Two strictly correlated electrons in a dome-shaped cloud with a power-law core

In continuous three-dimensional space, two electrons have a density ρ that is the sum of a part ∝ (1 + r²/4)⁻⁴, holding 0.5, and a part ∝ (1 − r²/16)^(3/2) for r < 4, holding 1.5. Pairs at distance d repel with w = 1/d. V is the least mean repulsion of any plan, a joint distribution of the two positions with density ρ.

Bounds on the repulsion are rounded outwards (lower ones down, upper ones up). Gaps come from the printed numbers.

The distance is at most r₁ + r₂, with equality on opposite sides of the centre. Its mean is therefore at most ∫rρ ≈ 0.5·1.698 + 1.5·2.328 = 4.341, and as w is falling and convex, V ≥ w(∫rρ) ≥ 0.230. Placing the second electron at −r₁ gives V ≤ ∫ρ/(4r) ≤ 0.298. Convexity also makes it best to match small radii with large ones, since swapping partners brings two distances closer together whenever one pair has both larger radii. With N(r) the mean number within r, the optimal plan has N(r₁) = t and N(r₂) = 2 − t, for t uniform in (0, 1). The two radii meet at r = 2.18.

To bound its energy, cut t into K equal slices. Since w is convex, a pair's mean repulsion in a slice is at least w at its mean distance (Jensen), and at most the chord of w there, drawn across all distances that the positions' ranges allow (w at the least, if they are unbounded). For K = 5, with the chords from unrounded radii:
t | inner radius | outer radius | mean distance | repulsion ≥ | ≤
0 to 0.2 | 0 to 0.999 | 3.28 to ∞ | 0.7180 + 3.657 | 0.2285 | 0.3051
0.2 to 0.4 | 0.999 to 1.36 | 2.95 to 3.28 | 1.187 + 3.107 | 0.2328 | 0.2344
0.4 to 0.6 | 1.36 to 1.66 | 2.68 to 2.95 | 1.5113 + 2.8144 | 0.2311 | 0.2322
0.6 to 0.8 | 1.66 to 1.93 | 2.43 to 2.68 | 1.794 + 2.555 | 0.2299 | 0.2308
0.8 to 1 | 1.93 to 2.18 | 2.18 to 2.43 | 2.056 + 2.306 | 0.2292 | 0.2301

Averaging over the slices, with the last upper bound standing for V in gap/V:
K | V ≥ | V ≤ | gap/V | time
1 | 0.230 | 0.459 | 99.22% | <0.01 s
2 | 0.230 | 0.296 | 29% | <0.01 s
5 | 0.23030 | 0.24652 | 7.0% | 0.02 s
20 | 0.2304 | 0.2335 | 1.3% | 0.06 s
100 | 0.23066 | 0.23125 | 0.26% | 0.3 s
500 | 0.230725 | 0.230799 | 0.032% | 1 s

The dual certificate is the Kantorovich potential u, with u′(r) = w′(r + f), where f is the partner's radius, and u(∞) = 0. Then u(r₁) + u(r₂) − w(d) is greatest on the plan, where it equals 0.440, so V = ∫ρu − 0.440. Uncertified values:
r | N(r) | f | w(r + f) | u(r) | u(f)
0.33 | 0.010 | 4.56 | 0.204 | 0.434 | 0.211
0.58 | 0.049 | 3.68 | 0.235 | 0.421 | 0.254
0.89 | 0.151 | 3.38 | 0.234 | 0.404 | 0.271
1.2 | 0.305 | 3.10 | 0.233 | 0.387 | 0.286
1.4 | 0.426 | 2.91 | 0.232 | 0.376 | 0.296
1.7 | 0.630 | 2.64 | 0.230 | 0.360 | 0.310
1.9 | 0.779 | 2.456 | 0.230 | 0.349 | 0.320
2.1 | 0.935 | 2.26 | 0.229 | 0.339 | 0.330
2.2 | 1.015 | 2.16 | 0.229 | 0.334 | 0.336
2.6 | 1.336 | 1.75 | 0.230 | 0.313 | 0.358
3 | 1.633 | 1.31 | 0.232 | 0.291 | 0.381
3.4 | 1.858 | 0.867 | 0.234 | 0.269 | 0.405